Weighted clusters for the spin-1 XXZ model on the J₁–J₂ square lattice, J = (1, 0.5), Δ = 0.5

Spins 1 sit on the infinite J₁–J₂ square lattice. Its 2D cell has one site (A), and A(1,0) is A shifted by (1,0) cells. Each cell's four bonds form two symmetry classes:
class 1, J₁ = 1: A–A(1,0), A–A(0,1) (first neighbours, making a connected net)
class 2, J₂ = 0.5: A–A(1,1), A–A(1,−1) (second neighbours, making separate nets)
H = Σ J (SˣᵢSˣⱼ + SʸᵢSʸⱼ + Δ SᶻᵢSᶻⱼ) counts each bond once, with Δ = 0.5 and ħ = 1. Bound the ground-state energy per site, e.

Bounds are rounded outwards (lower ones down, upper ones up), and the levels in the term-by-term sum down. Gaps and percentages come from the printed numbers.

Let t₁, t₂ be the means of ⟨SˣSˣ + SʸSʸ⟩ over each class and z₁, z₂ those of ⟨SᶻSᶻ⟩ over each class. Then e = 2t₁ + t₂ + z₁ + 0.5 z₂. One bond splits by its total Sᶻ, with levels −0.25 ± √2.0625, −0.5, −1, 1, 0.5 in class 1; −0.125 ± √0.515625, −0.25, −0.5, 0.5, 0.25 in class 2. Term by term, e ≥ −2 × 1.6862 − 2 × 0.8431 = −5.0586.

Any state bounds e from above. These repeat a unit along the given cell vectors, perhaps with commuting or disjoint gates on top, so that interval arithmetic can evaluate them on the infinite lattice.
optimized unit | repeated by | e ≤
two unentangled spins | (1,1) (1,−1) | −1 + 10⁻⁶
two spins with 8 commuting gates exp(−iθSᶻSᶻ), one a bond, in local axes | (1,1) (1,−1) | −1.2276
one 10-site cluster | (3,−1) (1,3) | −1.2096
one 10-site cluster joined by two 3-site and one 2-site gate | (3,−1) (1,3) | −1.2767

For Anderson's cluster bound, spread one cell's total couplings, 2 for t₁, 1 for t₂, 1 for z₁ and 0.5 for z₂, over the matching terms in a cluster, to make an operator W. Averaged over its symmetry copies, ⟨W⟩ = e in the ground state, so e ≥ λ for its lowest eigenvalue λ. The weights can be tuned, and other terms added with weights that cancel over equivalent places, since neither changes that average. These are five of 26 clusters tried with tuned weights, each the best trade-off of bound and simplicity in its size range, except III, picked as a weaker contrast:
I, a tetrahedron: A, A(1,0), A(0,−1), A(1,−1)
II, a tetrahedron with one of its twelve neighbours: A, A(1,0), A(0,−1), A(1,−1), A(−1,−2)
III, A with four of its eight neighbours: A, A(1,0), A(−1,0), A(0,1), A(0,−1)
IV, a tetrahedron with three of its twelve neighbours: A, A(1,0), A(0,−1), A(1,−1), A(−1,−2), A(−1,−1), A(0,−2)
V, A with its eight neighbours: A, A(1,0), A(−1,0), A(0,1), A(0,−1), A(1,1), A(1,−1), A(−1,1), A(−1,−1)

The table has certified lower bounds on e, with the number of free weights in brackets. The gap is from a row's best bound to the best trial state's energy, relative to that energy's magnitude, 1.2767.
cluster | sites | bonds by class | equal weights | tuned weights | added one- and two-site terms | added three-site terms | gap | seconds
I | 4 | 4+2 | −1.6946 | none free | none free | none free | 33% | 0.2
II | 5 | 4+3 | −2.2663 | −1.6937 (6) | −1.6871 (12) | −1.6868 (26) | 32% | 0.6
III | 5 | 4+4 | −1.9438 | none free | −1.9245 (1) | none free | 51% | 0.7
IV | 7 | 8+6 | −1.6961 | −1.4665 (6) | −1.4351 (11) | −1.4290 (37) | 12% | 3
V | 9 | 12+8 | −1.5031 | −1.4095 (4) | −1.3951 (11) | not run | 9.3% | 10
On V, tuned weights close 41% of the gap from −1.5031 and added one- and two-site terms 6.4%. The 4 sites of I beat the 5 of III by 0.2299.

Number the sites of V from 1 to 9. Each row's terms share its weight evenly.
for | terms | equal weight | mean in a ground state of that W | tuned weight
t₁ | 1–2, 1–3, 1–4, 1–5 | 2/3 | −0.667 | 1.3
t₁ | 2–6, 2–7, 3–8, 3–9, 4–6, 4–8, 5–7, 5–9 | 4/3 | −0.889 | 0.7
t₂ | 1–6, 1–7, 1–8, 1–9 | 0.5 | 0.301 | 0.5
t₂ | 2–4, 2–5, 3–4, 3–5 | 0.5 | 0.403 | 0.5
z₁ | 1–2, 1–3, 1–4, 1–5 | 1/3 | −0.244 | 0.6
z₁ | 2–6, 2–7, 3–8, 3–9, 4–6, 4–8, 5–7, 5–9 | 2/3 | −0.293 | 0.4
z₂ | 1–6, 1–7, 1–8, 1–9 | 0.25 | 0.102 | 0.3
z₂ | 2–4, 2–5, 3–4, 3–5 | 0.25 | 0.105 | 0.2
Equal weights let t₁ be −0.889 on 2–6 but −0.667 on the equivalent 1–2. Tuning gives these two terms the weights 0.088 and 0.33, and both means become −0.736 in a mixture of the tuned W's lowest states. For total Sᶻ = 0, 1, 2, 3, 4, W's lowest levels are −1.4101, −1.3965, −1.3766, −1.3161, −1.2548, and no other sector goes below the least of them. With these rounded weights, interval Cholesky factorization proves W ≥ −1.4101, so e ≥ −1.4101. The table's −1.4095 comes from a separate certificate, with the weights tuned to seven decimals.

That optimum still tells apart operators that the lattice makes equivalent. Added terms equalize the set below, the best of up to four tried, using two of the seven further free weights.
added terms | mean beforehand | weight
(Sᶻ₁)² | 0.558 | 0.25
(Sᶻ₂)², (Sᶻ₃)², (Sᶻ₄)², (Sᶻ₅)² | 0.497 | −0.128
(Sᶻ₆)², (Sᶻ₇)², (Sᶻ₈)², (Sᶻ₉)² | 0.414 | −0.122
The eight earlier weights are now 1.328, 0.672, 0.502, 0.498, 0.838, 0.162, 0.331, 0.169. With this rounding, W ≥ −1.3952, so e ≥ −1.3952, a gain of 0.0149. The table's −1.3951 comes from a separate certificate, with all eleven free weights tuned to seven decimals.

The best lower bound is the table's entry for V with added one- and two-site terms, whose certificate isn't printed. So −1.3951 ≤ e ≤ −1.2767, which is 0.2767 to 0.3951 below the unentangled state's −1. Diagonalizing 10 sites with periods (3,−1) (1,3) gives an uncertified −1.3197.
uncertified mean | optimum of cluster V | best trial state | difference × coefficient in e
t₁ | −0.7747 | −0.9315 | −0.3136
t₂ | 0.3210 | 0.7418 | 0.4208
z₁ | −0.1941 | −0.1832 | 0.0109
z₂ | 0.0551 | 0.0554 | 0.0002
The last column adds up to 0.1183, which differs from cluster V's gap of 0.1184 owing to rounding.

Retuning cluster IV, without added terms, at other values of Δ gives these bounds, beside its uncertified means:
Δ | e ≥ | t₁ | t₂ | z₁ | z₂
−0.1 | −1.2934 | −0.56 | −0.20 | −0.11 | −0.03
0.1 | −1.3463 | −0.59 | −0.14 | −0.13 | −0.02
0.3 | −1.4040 | −0.60 | −0.12 | −0.14 | −0.02
0.7 | −1.5348 | −0.59 | −0.10 | −0.17 | −0.02
0.9 | −1.6149 | −0.55 | −0.12 | −0.19 | −0.06
1.3 | −1.8613 | −0.44 | −0.06 | −0.34 | −0.04
Used as a trial state at another Δ, the original ground state has energy e + (2z₁ + z₂)(Δ − 0.5), which can't be below that row's bound. Since e ≤ −1.2767, Δ = 1.3 gives 2z₁ + z₂ ≥ (−1.8613 + 1.2767)/0.8 ≥ −0.731 and Δ = −0.1 gives 2z₁ + z₂ ≤ (−1.2934 + 1.2767)/(−0.6) ≤ 0.028.